The spinless Salpeter equation for a particle of mass 1 in the sech well

In the continuum in three dimensions (ħ = c = 1), H = √(p² + 1) + V(r), with V = −0.4 sech(0.1r). Bound the lowest level E for ℓ = 0, 1 and 2. Gaps are relative to the binding energy below 1.

Bounds are rounded outwards (lower ones down, upper ones up). Gaps and other percentages come from the printed numbers.

Two local substitutes for the root give lower bounds. One is Herbst's inequality, which in the sector ℓ is |p| ≥ C/r with C = 2Γ(ℓ/2 + 1)²/Γ(ℓ/2 + ½)². It's applied after √(p² + 1) ≥ s|p| + √(1 − s²) for any s in [0, 1]. The other uses that the square root is operator monotone: for any φ(r), 1 + p² ≥ M = 1 + φ′ + (2ℓ + 2)φ/r − φ², so H ≥ V + √M if M ≥ 0. From above, the root lies below each tangent (1 + p² + μ²)/(2μ), which gives a Schrödinger operator, and Ritz's method can take it exactly in momentum space. All bounds are proved in interval arithmetic. Brackets show the gap to the best bound on the other side.

For ℓ = 0, where the binding energy is about 0.314 (uncertified):
- With C = 2/π and s = 0.2, V + 0.2C/r ≥ −0.3406, with its minimum at r ≈ 3.3, and the mass adds about 0.9798, so E ≥ 0.639 (15%).
- φ = 23.896r/(400 + r²) gives M = 1 + 71.688/(400 + r²) − 618.810816r²/(400 + r²)² and E ≥ 0.68591 (0.049%), tightest at r ≈ 0 and 6.4.
- φ = 23.884r/(400 + r²) + 0.0003r e^(−r) gives M = 1 + 71.652/(400 + r²) + 0.0009e^(−r) − 0.0003r e^(−r) − 618.213456r²/(400 + r²)² − 0.0143304r²e^(−r)/(400 + r²) − 0.00000009r²e^(−2r) and E ≥ 0.68593 (0.043%), tightest at r ≈ 2.0 and 6.1.
- The best φ solves a Klein–Gordon problem: a validated node count shows 1 + p² ≥ max(0.686039 − V, 0)², so E ≥ 0.686039 (0.0080%).
- The nonrelativistic tangent μ = 1 adds 1 to the level of p²/2 + V, at most −0.3126179, so E ≤ 0.687383 (0.43%).
- The tangent μ = 1.04 adds about 1.0007692 to the level of p²/2.08 + V, at most −0.3141781, so E ≤ 0.686592 (0.18%).
- The radial function e^(−0.3r) has ⟨V⟩ ≈ −0.3485059 and ⟨p²⟩ = 0.09, so Jensen's inequality would put its kinetic term below 1.0440307. Its momentum density, ∝ p²/(p² + 0.09)⁴, gives about 1.0421272, so E ≤ 0.693622 (2.4%).
- Polynomials of 4, 6 and 8 terms times e^(−r) give E ≤ 0.689550, 0.686080 and 0.686064 (1.2 s).
So 0.686039 ≤ E ≤ 0.686064, a gap of 0.0080%.

For ℓ = 1, where the binding energy is about 0.262 (uncertified):
- With C = π/2 and s = 0.29, V + 0.29C/r ≥ −0.2639, with its minimum at r ≈ 5.2, and the mass adds about 0.9570, so E ≥ 0.693 (17%).
- φ = 23.55r/(400 + r²) gives M = 1 + 117.75/(400 + r²) − 601.7025r²/(400 + r²)² and E ≥ 0.73769 (0.11%), tightest at r ≈ 0 and 7.8.
- φ = 23.52r/(400 + r²) + 0.0008r e^(−r) gives M = 1 + 117.6/(400 + r²) + 0.004e^(−r) − 0.0008r e^(−r) − 600.2304r²/(400 + r²)² − 0.037632r²e^(−r)/(400 + r²) − 0.00000064r²e^(−2r) and E ≥ 0.73773 (0.097%), tightest at r ≈ 2.6 and 7.4.
- The best φ gives E ≥ 0.737952 (0.012%).
- The nonrelativistic tangent μ = 1 adds 1 to the level of p²/2 + V, at most −0.2593810, so E ≤ 0.740619 (1.0%).
- The tangent μ = 1.062 adds about 1.0018098 to the level of p²/2.124 + V, at most −0.2630640, so E ≤ 0.738746 (0.30%).
- The radial function r e^(−0.37r) has ⟨V⟩ ≈ −0.3201041 and ⟨p²⟩ = 0.1369, so Jensen's inequality would put its kinetic term below 1.0662552. Its momentum density, ∝ p⁴/(p² + 0.1369)⁶, gives about 1.0642719, so E ≤ 0.744168 (2.4%).
- Polynomials of 4, 6 and 8 terms times r e^(−0.8r) give E ≤ 0.73802062, 0.73798395 and 0.73798383 (1.3 s).
So 0.737952 ≤ E ≤ 0.73798383, a gap of 0.012%. The last Ritz step gained 0.38% of that.

For ℓ = 2, where the binding energy is about 0.214 (uncertified):
- With C = 8/π and s = 0.35, V + 0.35C/r ≥ −0.1915, with its minimum at r ≈ 6.8, and the mass adds about 0.9367, so E ≥ 0.745 (19%).
- φ = 23.15r/(400 + r²) gives M = 1 + 162.05/(400 + r²) − 582.2225r²/(400 + r²)² and E ≥ 0.78533 (0.21%), tightest at r ≈ 9.2.
- φ = 22r/(400 + r²) + 0.066r/(20 + r) gives M = 1 + 0.462/(20 + r) + 154/(400 + r²) − 0.066r/(20 + r)² − 0.004356r²/(20 + r)² − 2.904r²/((20 + r)(400 + r²)) − 528r²/(400 + r²)² and E ≥ 0.78540 (0.18%), tightest at r ≈ 8.3.
- The best φ gives E ≥ 0.785755 (0.016%).
- The nonrelativistic tangent μ = 1 adds 1 to the level of p²/2 + V, at most −0.2101886, so E ≤ 0.789812 (1.9%).
- The tangent μ = 1.081 adds about 1.0030347 to the level of p²/2.162 + V, at most −0.2163216, so E ≤ 0.786714 (0.45%).
- The radial function r² e^(−0.42r) has ⟨V⟩ ≈ −0.2919953 and ⟨p²⟩ = 0.1764, so Jensen's inequality would put its kinetic term below 1.0846198. Its momentum density, ∝ p⁶/(p² + 0.1764)⁸, gives about 1.0825787, so E ≤ 0.790584 (2.3%).
- Polynomials of 4, 6 and 8 terms times r² e^(−0.8r) give E ≤ 0.78580616, 0.78578847 and 0.78578834 (1.6 s).
So 0.785755 ≤ E ≤ 0.78578834, a gap of 0.016%. The last Ritz step gained 0.39% of that.

The step from ℓ = 0 to ℓ = 1 is therefore between 0.051888 and 0.051945.